Gap at charge neutrality of a Dirac cone in a square superlattice with plane group p4

In the infinite plane, H = σ·p + U + mσz with p = −i∇ and

U = 0.6 C₁ + 0.2 C₂
m = 0.3
C₁ = cos x cos y
C₂ = cos(2x − y) + cos(x + 2y)

The coordinates are the phases of the reciprocal basis vectors b₁ and b₂, the second anticlockwise of the first, and energies are in units of ħ|b₁| times the cone's velocity. Reciprocal vectors G = (h, j) have integer entries, and |G|² = h² + j². Number the bands in order as …, −1, 1, …, continuing from the bare cones. Bound Δ = min E₁(k) − max E₋₁(k).

Bounds, including those on ‖W‖ and |k| below, are rounded outwards (lower ones down, upper ones up). Percentages and bounds on Δ come from the printed numbers.

Subdivision and term-by-term estimates bound the two entries of W = U + mσz: −0.37 ≤ 0.3 + 0.6 C₁ + 0.2 C₂ ≤ 1.3 and −0.97 ≤ −0.3 + 0.6 C₁ + 0.2 C₂ ≤ 0.7. So ‖W‖ ≤ 1.3.

H has no lowest level, so a truncated matrix A gives no bound by itself. In the window |E| < 0.77, and for |k| ≤ 0.708, an omitted wave keeps a margin d = |G| − 0.708 − 1.3 − 0.77. If every d is positive, the omitted block of H − E has an inverse between ±1/d, even while W is being switched on. So by the Schur complement, with N states kept, bands −1 and 1 lie between levels N/2 and N/2 + 1 of A − R and the same levels of A + R, where R = Σ W|p⟩⟨p|W/d over the omitted states. A bound counts only if it falls inside the window. Where a coarse search puts the edges:

states | least d | E₋₁ at Γ, in A | certified | E₁ at Γ, in A | certified
18 | (√4 − 0.708) − 2.07 ≈ −0.78 | −0.2744 | no bound | 0.2746 | no bound
42 | (√8 − 0.708) − 2.07 ≈ 0.05 | −0.2685 | [−0.30, −0.18] | 0.2687 | [0.224, 0.296]
90 | (√16 − 0.708) − 2.07 ≈ 1.22 | −0.26748 | [−0.26761, −0.26734] | 0.26802 | [0.26791, 0.26813]

In A, E₋₁ is too low with 18 or 42 states, and E₁ is too high with 18 or 42 states. The lattice's symmetries, with the spin turned to match, leave 1/4 of the zone, a triangle with corners Γ = (0, 0), M = (1/2, 1/2) and M′ = (1/2, −1/2).

k | bare cones | E₋₁ | E₁
Γ | 0, 0 | [−0.268, −0.267] | [0.267, 0.269]
(1/2, 0) | −0.50, 0.50 | [−0.523, −0.520] | [0.529, 0.531]
M | −0.71, 0.71 | [−0.644, −0.640] | [0.661, 0.664]

A is affine in k. On a triangle, the top Ritz value of A + R in the centre's states up to band −1 is convex, and so greatest at a corner. Six triangles give E₋₁ ≤ −0.222:

corners | top Ritz value there
Γ, (1/4, 0), (1/4, −1/4) | −0.222, −0.337, −0.393
Γ, (1/4, 1/4), (1/4, 0) | −0.222, −0.393, −0.337
(1/4, −1/4), (1/2, 0), M′ | −0.410, −0.468, −0.611
(1/4, 0), (1/4, 1/4), (1/2, 0) | −0.344, −0.387, −0.505
(1/4, 0), (1/2, 0), (1/4, −1/4) | −0.344, −0.505, −0.387
(1/4, 1/4), M, (1/2, 0) | −0.411, −0.611, −0.467

For E₁, add to A − R a large multiple of the projector on the centre's states up to band −1. By its rank, the least eigenvalue is still at most the level that bounds E₁. That is concave, and so least at a corner. Six triangles give E₁ ≥ 0.223:

corners | least eigenvalue there
Γ, (1/4, 0), (1/4, −1/4) | 0.223, 0.337, 0.394
Γ, (1/4, 1/4), (1/4, 0) | 0.223, 0.394, 0.337
(1/4, −1/4), (1/2, 0), M′ | 0.411, 0.472, 0.627
(1/4, 0), (1/4, 1/4), (1/2, 0) | 0.345, 0.388, 0.512
(1/4, 0), (1/2, 0), (1/4, −1/4) | 0.345, 0.512, 0.388
(1/4, 1/4), M, (1/2, 0) | 0.411, 0.627, 0.472

Conversely, E₋₁ ≥ −0.26761 at Γ and E₁ ≤ 0.26813 there too, so Δ ≤ 0.53574. The slack is the distance to that, as a share of its size. Now bisect the worst cell repeatedly, each half keeping its parent's bound if that is better.

triangles | max E₋₁ ≤ | min E₁ ≥ | Δ ≥ | slack | time
6 + 6 | −0.222 | 0.223 | 0.445 | 17% | 0.2 s
24 + 24 | −0.26723 | 0.26780 | 0.53503 | 0.13% | 0.8 s

So 0.53503 ≤ Δ ≤ 0.53574. Discarding the cells whose bounds rule them out puts the maximum within 0.023 of Γ and the minimum within 0.023 of Γ, up to symmetry.